Ground-state bootstrap of two coupled Kerr oscillators with three-photon driving

Bosonic modes a and b have, with no cut-off on the number of quanta,
  H = a†²a² + 2a†a − 0.5(a†³ + a³) + 2b†²b² + 2b†b + 0.25(a†b† + ab).
Bound its lowest eigenvalue E₀ on both sides.

Bounds, including derived ones, are rounded outwards (lower ones down, upper ones up). Widths and growth factors come from the printed numbers, and keep two significant digits.

H conserves a†a − b†b modulo 3. Means are taken in a ground state, averaged over all phase rotations that fix H and complex conjugation, so they are real. The equations of motion are
  [a, H] = 2a†a² − 1.5a†² + 2a + 0.25b†
  [b, H] = 4b†b² + 0.25a† + 2b
Stationarity, ⟨[O, H]⟩ = 0, gives
  O = ab: 2⟨a†a²b⟩ + 4⟨b†ab²⟩ − 1.5⟨b†a²⟩ + 0.25⟨a†a⟩ + 4⟨ab⟩ + 0.25⟨b†b⟩ + 0.25 = 0
  O = a³: 6⟨a†a⁴⟩ − 4.5⟨a†²a²⟩ + 12⟨a³⟩ + 0.75⟨b†a²⟩ − 9⟨a†a⟩ − 3 = 0
No operator lowers the ground energy, so ⟨O†[H, O]⟩ ≥ 0:
  O = a: −2⟨a†²a²⟩ + 1.5⟨a³⟩ − 2⟨a†a⟩ − 0.25⟨ab⟩ ≥ 0
  O = a†: 2⟨a†²a²⟩ − 1.5⟨a³⟩ + 6⟨a†a⟩ + 0.25⟨ab⟩ + 2 ≥ 0
  O = b: −4⟨b†²b²⟩ − 0.25⟨ab⟩ − 2⟨b†b⟩ ≥ 0
  O = b†: 4⟨b†²b²⟩ + 0.25⟨ab⟩ + 10⟨b†b⟩ + 2 ≥ 0
  O = a†a: 4.5⟨a³⟩ − 0.25⟨ab⟩ ≥ 0
  O = a†b: 2⟨a†²b†a²b⟩ − 4⟨a†b†²ab²⟩ − 1.5⟨b†a³b⟩ − 0.25⟨a†a²b⟩ + 4⟨a†b†ab⟩ + 0.25⟨b†ab²⟩ − 4⟨b†²b²⟩ − 0.5⟨ab⟩ ≥ 0

For a short certificate, H equals −0.151679 + 2(b†²)(b²) + Σ v†Gv, where the positive pivots of G's Gaussian elimination show that it is a sum of squares:
  v = (a², b, a†), G = [0.97025, 0.01549, −0.2692; 0.01549, 1.991681, 0.1294; −0.2692, 0.1294, 0.08386], pivots ≈ 0.97, 2.0, 1.9×10⁻⁴
    v†Gv = 0.97025a†²a² − 0.2692(a†³ + a³) + 0.01549(a†²b + b†a²) + 0.08386a†a + 0.1294(a†b† + ab) + 1.991681b†b + 0.08386
  v = (a†², a, b†), G = [0.02975, −0.2308, −0.01549; −0.2308, 1.79714, 0.1206; −0.01549, 0.1206, 0.008319], pivots ≈ 0.030, 0.0066, 2.3×10⁻⁴
    v†Gv = 0.02975a†²a² − 0.2308(a†³ + a³) − 0.01549(a†²b + b†a²) + 1.91614a†a + 0.1206(a†b† + ab) + 0.008319b†b + 0.067819
So E₀ ≥ −0.151679.

By themselves, squares O†O with O above degree 2 add nothing, since their leading terms can't cancel. They count in the rows that impose both ⟨O†O⟩ ≥ 0 and ⟨O†[H, O]⟩ ≥ 0. The table has the least and greatest ⟨H⟩ that the constraints allow, for all O up to a degree, from exactly checked semidefinite duals. The width between them is relative to 0.149, the best upper bound's gain over the best coherent state, whose energy is about 0.

constraints | free moments | lower | upper | width | seconds
squares only | 13 | −0.1508 | none | — | 0.02
both, degree 2 | 21 | −0.1508 | −0.080 | 0.48 | 0.07
both, degree 3 | 52 | −0.148757 | −0.14852 | 0.0016 | 0.2
both, degree 4 | 93 | −0.148672026 | −0.148672025 | 6.7×10⁻⁹ | 2

A trial state with 30 oscillator states a mode gives E₀ ≤ −0.148672025. With constraints left out at degree 3, each bound's distance from the opposite end of the best interval, [−0.148672026, −0.148672025], grows by the factor in brackets:

restriction | lower | upper
O above degree 2 only annihilates | −0.1499 (×14) | −0.1455 (×21)
O above degree 2 has at most one creation operator | −0.14928 (×7.2) | −0.1473 (×9.0)
no O above degree 2 mixes modes | −0.14917 (×5.9) | −0.125 (×160)
⟨O†[H, O]⟩ ≥ 0 only to degree 2, stationarity kept | −0.14924 (×6.7) | −0.1474 (×8.4)
⟨O†O⟩ only to degree 2 | −0.1508 (×25) | −0.097 (×340)

With ⟨H⟩ at most the trial state's energy, the constraints bound other means, beside uncertified values.

mean of | certified at degree 3 | an optimum with squares only
a†a | [0.04034, 0.04043] | 0.042
b†b | [0.004487, 0.004492] | 0.0046
a†²a² | [0.07641, 0.07653] | 0.080
a†b† + ab | [−0.13634, −0.13630] | −0.14
a†b†ab | [0.004830, 0.004835] | 0.0077

The vacuum gives E₀ ≤ 0. On the Fock states |0, 0⟩, |1, 1⟩, |3, 0⟩, |4, 1⟩, |6, 0⟩,
  H = [0, 0.25, −0.5√6, 0, 0; 0.25, 4, 0, −√6, 0; −0.5√6, 0, 12, 0.5, −√30; 0, −√6, 0.5, 22, 0; 0, 0, −√30, 0, 42],
and the vector (1, −0.07, 0.11, −0.01, 0.01) gives E₀ ≤ −0.1472. The ratio ⟨a†²a²⟩/⟨a†a⟩² is in [46.74, 47.03], so the quanta are bunched. The covariance of a†a and b†b is positive, in [0.004648, 0.004654].